Li²⁺ in a spherical cavity with a harmonic potential: local-energy bounds

In atomic units, H = −½∇² − 3/r + 32r² acts in the 3D continuum region r < 0.5, with ψ = 0 at r = 0.5. Bound E, the second level with ℓ = 0, from both sides. Levels are counted within that sector.

Bounds, including intermediate ones, are rounded outwards (lower ones down, upper ones up). Gaps and shortfalls come from the printed numbers.

The term 32r² is at least 0. Removing the wall at r = 0.5 lowers every level, to the Coulomb level n = 2, so E ≥ −3²/(2·2²) = −1.125. A share 0.24 of the kinetic energy holds −3/r above its level n = 1, −4.5/0.24. The other 0.76 sees the empty cavity, whose second level exceeds 78.95, so E ≥ 0.76·78.95 − 4.5/0.24 ≥ 41.25. The tangent 3/r ≤ (3/32)/r² + 24 turns the empty cavity's Bessel order 1/2 into 1/4. That function's second positive zero exceeds 5.906, so E ≥ 5.906²/0.5 − 24 ≥ 45.76.

Put r = ½x and write the radial function as f(x). On 0 < x < 1,
  Hf = [−2x f″ − 4f′ − (6 − 8x³)f]/x.
The boundary condition is f(1) = 0. Any such f with one simple node and a bounded local energy e = Hf/f is the second eigenfunction of H − e, with eigenvalue 0, so E lies between the extremes of e. The node is put at x = 5/11. For e to stay finite, f needs f′(0) = −(3/2)f(0) (the cusp), f″(1) = −2f′(1) and f″(5/11) = −(22/5)f′(5/11).

The simplest choice is f = 31250 − 46875x − 193100x² + 436810x³ − 285318x⁴ + 57233x⁵ = (1 − x)(5 − 11x)(6250 + 10625x − 18370x² + 5203x³). Then e = (519690 − 201960x + 18782x² + 85000x³ − 146960x⁴ + 41624x⁵)/(6250 + 10625x − 18370x² + 5203x³), which is least near x = 0.47 and greatest at x = 1, so 55.8 ≤ E ≤ 85.3.

Degree 6 allows:
  f = (1 − x)(5 − 11x)(250 + 425x − 595x² − 101x³ + 165x⁴) = 1250 − 1875x − 7025x² + 13690x³ − 4104x⁴ − 3751x⁵ + 1815x⁶,
  f′ = −1875 − 14050x + 41070x² − 16416x³ − 18755x⁴ + 10890x⁵,
  f″ = −14050 + 82140x − 49248x² − 75020x³ + 54450x⁴,
  x·Hf = 95550x − 286410x² + 92020x³ + 234684x⁴ − 186154x⁵ + 98630x⁶ − 32832x⁷ − 30008x⁸ + 14520x⁹,
  e = (19110 + 3870x − 11254x² + 2410x³ − 4760x⁴ − 808x⁵ + 1320x⁶)/(250 + 425x − 595x² − 101x³ + 165x⁴).
Expand both polynomials in x^j(1 − x)^(6 − j):
j | numerator | denominator | ratio
0 | 19110 | 250 | 76.4
1 | 118530 | 1925 | 61.6
2 | 294746 | 5280 | 55.8
3 | 378294 | 6769 | 55.9
4 | 260296 | 4292 | 60.6
5 | 85896 | 1272 | 67.5
6 | 9888 | 144 | 68.7
The denominators are positive, so f has no other zero and e is a weighted mean of the ratios. Rows 2 and 0, rounded outwards, prove 55.8 ≤ E ≤ 76.5.

Degree 9 does better:
  f = (1 − x)(5 − 11x)(250 + 425x − 300x² − 699x³ + 103x⁴ + 892x⁵ − 681x⁶ + 154x⁷) = 1250 − 1875x − 5550x² + 5980x³ + 8399x⁴ − 4877x⁵ − 16544x⁶ + 21478x⁷ − 9955x⁸ + 1694x⁹,
  f′ = −1875 − 11100x + 17940x² + 33596x³ − 24385x⁴ − 99264x⁵ + 150346x⁶ − 79640x⁷ + 15246x⁸,
  f″ = −11100 + 35880x + 100788x² − 97540x³ − 496320x⁴ + 902076x⁵ − 557480x⁶ + 121968x⁷,
  x·Hf = 77850x − 110220x² − 361840x³ + 227226x⁴ + 1374558x⁵ − 2258432x⁶ + 1371844x⁷ − 284206x⁸ − 142516x⁹ + 171824x¹⁰ − 79640x¹¹ + 13552x¹²,
  e = (15570 + 27780x − 17726x² − 72394x³ + 82248x⁴ − 29226x⁵ − 100x⁶ + 7136x⁷ − 5448x⁸ + 1232x⁹)/(250 + 425x − 300x² − 699x³ + 103x⁴ + 892x⁵ − 681x⁶ + 154x⁷).
Expand both polynomials in x^j(1 − x)^(9 − j):
j | numerator | denominator | ratio
0 | 15570 | 250 | 62.28
1 | 167910 | 2675 | 62.77
2 | 765034 | 12100 | 63.23
3 | 1889244 | 30101 | 62.76
4 | 2793138 | 44909 | 62.20
5 | 2582114 | 41672 | 61.96
6 | 1500746 | 24237 | 61.92
7 | 534164 | 8608 | 62.05
8 | 106784 | 1704 | 62.67
9 | 9072 | 144 | 63.00
Rows 6 and 2, rounded outwards, prove 61.91 ≤ E ≤ 63.23. Subdivision sharpens that to 62.11 ≤ E ≤ 63.00, with e least near x = 0.67.

The next level in the sector is Δ ≈ 96.5 higher. Polynomials that share a numerical solution's node, near x = 0.4554, are fitted to flatten e about its energy. Checked exactly, they give:
degree | lower | upper | gap/Δ | seconds
7 | 61.4 | 63.2 | 0.019 | 0.01
9 | 62.403 | 62.466 | 6.5e-4 | 0.02
11 | 62.4352 | 62.4363 | 1.1e-5 | 0.02
13 | 62.435759 | 62.435774 | 1.6e-7 | 0.03

At E ≈ 62.44 the eigenfunction's series begins 1 − 1.5x − 4.45x² + 5.02x³ + 6.40x⁴ − 6.06x⁵, and f/1250 begins 1 − 1.5x − 4.44x² + 4.78x³ + 6.72x⁴ − 3.90x⁵. The printed f of degree 9 has ⟨r⟩ ≈ 0.2551, against 0.2546 for the eigenfunction (both uncertified). Its bounds are 0.0092 Δ apart, while its mean energy is only 6.2e-6 Δ below E (from unrounded values). With the node held at 5/11, the fit of degree 13 gives only 62.14 ≤ E ≤ 62.83, a gap of 0.0072 Δ. The comparison bounds fall short of the best upper bound by 0.66 Δ (free atom), 0.22 Δ (shared kinetic energy) and 0.17 Δ (inverse-square tangent).

Local-energy bounds on the same level as the outer wall moves:
outer wall's r | lower | upper
0.35 | 135.229 | 135.230
0.45 | 78.363 | 78.364
0.5 | 62.435 | 62.436
0.65 | 36.416 | 36.417